Quantum Max Cut on a ring of 12 with one edge capped

On 13 qubits, hᵢⱼ = (1 − SWAPᵢⱼ)/2 projects on a singlet. Bound the top eigenvalue λ of Σ hᵢⱼ over the 14 edges 1–2, 1–12, 1–13, 2–3, 2–13, 3–4, 4–5, 5–6, 6–7, 7–8, 8–9, 9–10, 10–11, 11–12.

Bounds are rounded outwards (lower ones down, upper ones up). Percentages come from the printed bounds, and the share of λ that the matching achieves is rounded down.

Any state's score bounds λ from below. A maximum cut, {1,3,5,7,9,11,13} | {2,4,6,8,10,12}, misses 1–13, and scores 13/2 as a product state. Singlets on the matching 1–13, 2–3, 4–5, 6–7, 8–9, 10–11 leave 1/4 on the other edges, and score 6 + 8/4 = 8.

From above, a star of d edges has Σh ≤ (d+1)/2, so the positive parts of 2⟨h⟩ − 1 form a fractional matching. Its dual, yᵢ + yⱼ ≥ 1 with y = 1/2 on every vertex, gives λ ≤ (14 + 6.5)/2 = 10.25.

Squares of Hermitian operators are nonnegative, and expand by h² = h and {hᵢⱼ, hᵢₖ} = (hᵢⱼ + hᵢₖ − hⱼₖ)/2. Images are under (1 2)(3 12)(4 11)(5 10)(6 9)(7 8).
  (4 − 3h₄,₅ − 2h₅,₆)² = 16 − 12h₄,₅ − 9h₅,₆ − 3h₄,₆, weight 3, 2 images
  (4 − 2h₅,₆ − 3h₆,₇)² = 16 − 9h₅,₆ − 12h₆,₇ − 3h₅,₇, weight 1, 2 images
  (4 − 3h₆,₇ − 2h₇,₈)² = 16 − 12h₆,₇ − 9h₇,₈ − 3h₆,₈, weight 2, 2 images
  (3 − 2(h₁,₁₂ + h₁₁,₁₂))² = 9 − 6(h₁,₁₂ + h₁₁,₁₂) − 2h₁,₁₁, weight 6, 2 images
  (3 − 2(h₁,₂ + h₁,₁₃ + h₂,₁₃))² = 9 − 6(h₁,₂ + h₁,₁₃ + h₂,₁₃), weight 6
The weighted sum is ≥ 0, with constant 2×3×16 + 2×16 + 2×2×16 + 2×6×9 + 6×9 = 354. Dropping non-edges, each coefficient of −h should reach 36:
  1–2: 6×6 = 36
  1–12, 2–3: 6×6 = 36
  1–13, 2–13: 6×6 = 36
  3–4, 11–12: 6×6 = 36
  4–5, 10–11: 3×12 = 36
  5–6, 9–10: 3×9 + 9 = 36
  6–7, 8–9: 12 + 2×12 = 36
  7–8: 2×2×9 = 36
So λ ≤ 354/36 < 9.8334.

Diagonalization certifies 9.0830 ≤ λ ≤ 9.0831. Measured from the lower end, the stars are 13% off and these squares 8.3%. At level k of a hierarchy, a semidefinite program finds the best sum of squares of degree-k polynomials in Paulis or swaps:
  Pauli level 1 (42 moments): λ ≤ 12.8416, 41% off
  swap level 1 (1137 moments, 0.7 s): λ ≤ 9.3450, 2.9% off
  Pauli level 2 (1137 moments, 1 s): λ ≤ 9.1783, 1.0% off
  swap level 1 plus products of two edges (2675 moments, 7 s): λ ≤ 9.1147, 0.35% off

Uncertified ⟨h⟩ at swap level 1 (in brackets, the top eigenstate), for one edge of each symmetry class: 0.29 (0.39) on 1–2, 0.77 (0.77) on 1–12, 0.59 (0.50) on 1–13, 0.66 (0.62) on 3–4, 0.75 (0.77) on 4–5, 0.67 (0.61) on 5–6, 0.75 (0.78) on 6–7, 0.67 (0.61) on 7–8. The relaxation puts 24.168 on the 78 pairs within {1…13}, where a total spin ≥ 1/2 allows (13 − 1)(13 + 3)/8 = 24. That constraint alone gives 9.3412, closing 1% of the gap.

By the printed squares alone, the matching achieves 8/9.8334 ≥ 81.3% of λ. With an integral matching the star formula would read (14 + 6)/2 = 10, and the squares prove that too.